Bottom of the lowest band, from local energies, in a hexagonal lattice with space group P3̄

A particle in the infinite continuum has H = −∇² + V, where

V = 2.5 C₁ − C₂
C₁ = cos(x + z) + cos(y − z) + cos(x − y − z)
C₂ = cos(2x − y + z) + cos(x − 2y − z) + cos(x + y − z)

The coordinates are the phases bᵢ·r of the cell's reciprocal basis, so ∇² = ∂x² + ∂x∂y + ∂y² + 1.5∂z², with energies in units of ħ²b₁²/2m. Reciprocal vectors G = (h, j, l) have integer entries, and |G|² = h² + hj + j² + 1.5l². Bound the least energy E₀, which is measured from V's mean.

Bounds and percentage ranges are rounded outwards (lower limits down, upper ones up). Percentages come from the printed numbers.

Term by term V ≥ −(2.5×3 + 1×3) = −10.5, and subdividing the cell proves V ≥ v = −9.37. To improve on E₀ ≥ −9.37, write H = (∇ + ∇S)†·(∇ + ∇S) + ε, with S real and periodic. Here ε = V + ∇²S − |∇S|² is the local energy of exp(−S). The first term is nonnegative and annihilates exp(−S), so min ε ≤ E₀ ≤ max ε (Barta).

Build S from C₁ and C₂. Each symmetrized wave C below has −∇²C = tC, so its coefficient in ∇Cᵢ·∇Cⱼ is that in CᵢCⱼ times (tᵢ + tⱼ − t)/2.

wave | t | size at most
C₁ | 2.5 | 3
C₂ | 4.5 | 3
C₃ = cos x + cos y + cos(x − y) | 1 | 3
C₄ = cos(2x − y) + cos(x − 2y) + cos(x + y) | 3 | 3
C₅ = cos 2x + cos 2y + cos(2x − 2y) | 4 | 3
C₆ = cos(3x − 2y) + cos(2x + y) + cos(x − 3y) | 7 | 3
C₇ = cos(x + 2z) + cos(y − 2z) + cos(x − y − 2z) | 7 | 3
C₈ = cos(x − 2z) + cos(y + 2z) + cos(x − y + 2z) | 7 | 3
C₉ = cos 3x + cos 3y + cos(3x − 3y) | 9 | 3
C₁₀ = cos(2x − y − 2z) + cos(x − 2y + 2z) + cos(x + y + 2z) | 9 | 3
C₁₁ = cos(2x + 2z) + cos(2y − 2z) + cos(2x − 2y − 2z) | 10 | 3
C₁₂ = cos(2x − 2z) + cos(2y + 2z) + cos(2x − 2y + 2z) | 10 | 3
C₁₃ = cos(3x − y + 2z) + cos(2x − 3y − 2z) + cos(x + 2y − 2z) | 13 | 3
C₁₄ = cos(4x − 2y + 2z) + cos(2x − 4y − 2z) + cos(2x + 2y − 2z) | 18 | 3

C₁² = 3/2 + C₄ + C₈ + (1/2) C₁₁, so |∇C₁|² = 15/4 + C₄ − C₈ − (5/4) C₁₁
C₁C₂ = (1/2) C₃ + (1/2) C₅ + (1/2) C₆ + (1/2) C₇ + (1/2) C₁₂ + (1/2) C₁₃, so ∇C₁·∇C₂ = (3/2) C₃ + (3/4) C₅ − (3/4) C₁₂ − (3/2) C₁₃
C₂² = 3/2 + C₉ + C₁₀ + (1/2) C₁₄, so |∇C₂|² = 27/4 − (9/4) C₁₄

For S = s₁C₁ + s₂C₂, ε has mean −3.75 s₁² − 6.75 s₂², and its terms include C₁ times 2.5 − 2.5 s₁ and C₂ times −1 − 4.5 s₂.

The coefficients 1 and −2/9 would make ∇²S cancel V. Tuned for a term-by-term estimate, S = 0.056 C₁ − 0.22 C₂ gives
ε = −0.33846 + 2.36 C₁ − 0.01 C₂ + 0.03696 C₃ − 0.003136 C₄ + 0.01848 C₅ + 0.003136 C₈ + 0.00392 C₁₁ − 0.01848 C₁₂ − 0.03696 C₁₃ + 0.1089 C₁₄.
The waves add up to at most 7.800 in size, so E₀ ≥ −8.14.

Tuned for the true minimum, S = 0.43 C₁ − 0.13 C₂ gives
ε = −0.80745 + 1.425 C₁ − 0.415 C₂ + 0.1677 C₃ − 0.1849 C₄ + 0.08385 C₅ + 0.1849 C₈ + 0.231125 C₁₁ − 0.08385 C₁₂ − 0.1677 C₁₃ + 0.038025 C₁₄.
Subdivision proves −5.32 ≤ ε ≤ 5.1 everywhere.

Since min ε is concave in S, it can be maximized numerically, and then proved by subdivision. The listed waves join S in order of their terms' sizes in the last ε above. The shortfall is measured from the upper end of −3.728 ≤ E₀ ≤ −3.727, which Ritz's method and a Schur complement give in 496 fully symmetric functions (the ground state is positive, so it has that symmetry).

waves in S | rounded coefficients of C₁, C₂ | E₀ ≥ | relative shortfall | time
C₁ and C₂ | 0.43, −0.13 | −5.30 | 42% | 52 ms
+ C₄, C₁₁ | 0.52, −0.14 | −4.44 | 19% | 0.3 s
+ C₃, C₈, C₁₃ | 0.58, −0.17 | −4.27 | 15% | 1.4 s
+ C₅, C₆, C₇, C₉, C₁₀, C₁₂, C₁₄ | 0.55, −0.16 | −4.04 | 8.4% | 0.7 s
+ 14 more from the previous row's ε | 0.60, −0.11 | −3.87 | 3.8% | 1.4 s

Second-order perturbation theory gives −2.5²×(3/2)/2.5 − 1²×(3/2)/4.5 ≈ −4.083, which is provably too low, by 9.5% to 9.6% of |E₀|.

Scale V by λ, and compare the first row's bound and relative shortfall with those of the Schur complement on the 9 functions of least t, which lowers λV among the rest to a floor proved afresh for each λ. Barta's bounds use the unrounded coefficients.

λ | E₀ at most | floor of λV | rounded coefficients in S | Barta | Schur
0.25 | −0.2558 | −2.35 | 0.18, −0.046 | −0.735 (187%) | −0.2592 (1.3%)
1 | −3.727 | −9.37 | 0.43, −0.13 | −5.30 (42%) | −5.55 (49%)
4 | −25.4 | −37.5 | 0.91, −0.31 | −28.3 (11%) | −37.9 (49%)
16 | −125.0 | −150 | 1.9, −0.68 | −130.3 (4.2%) | −171 (37%)

Barta's bound is the higher only at λ = 1, 4 and 16.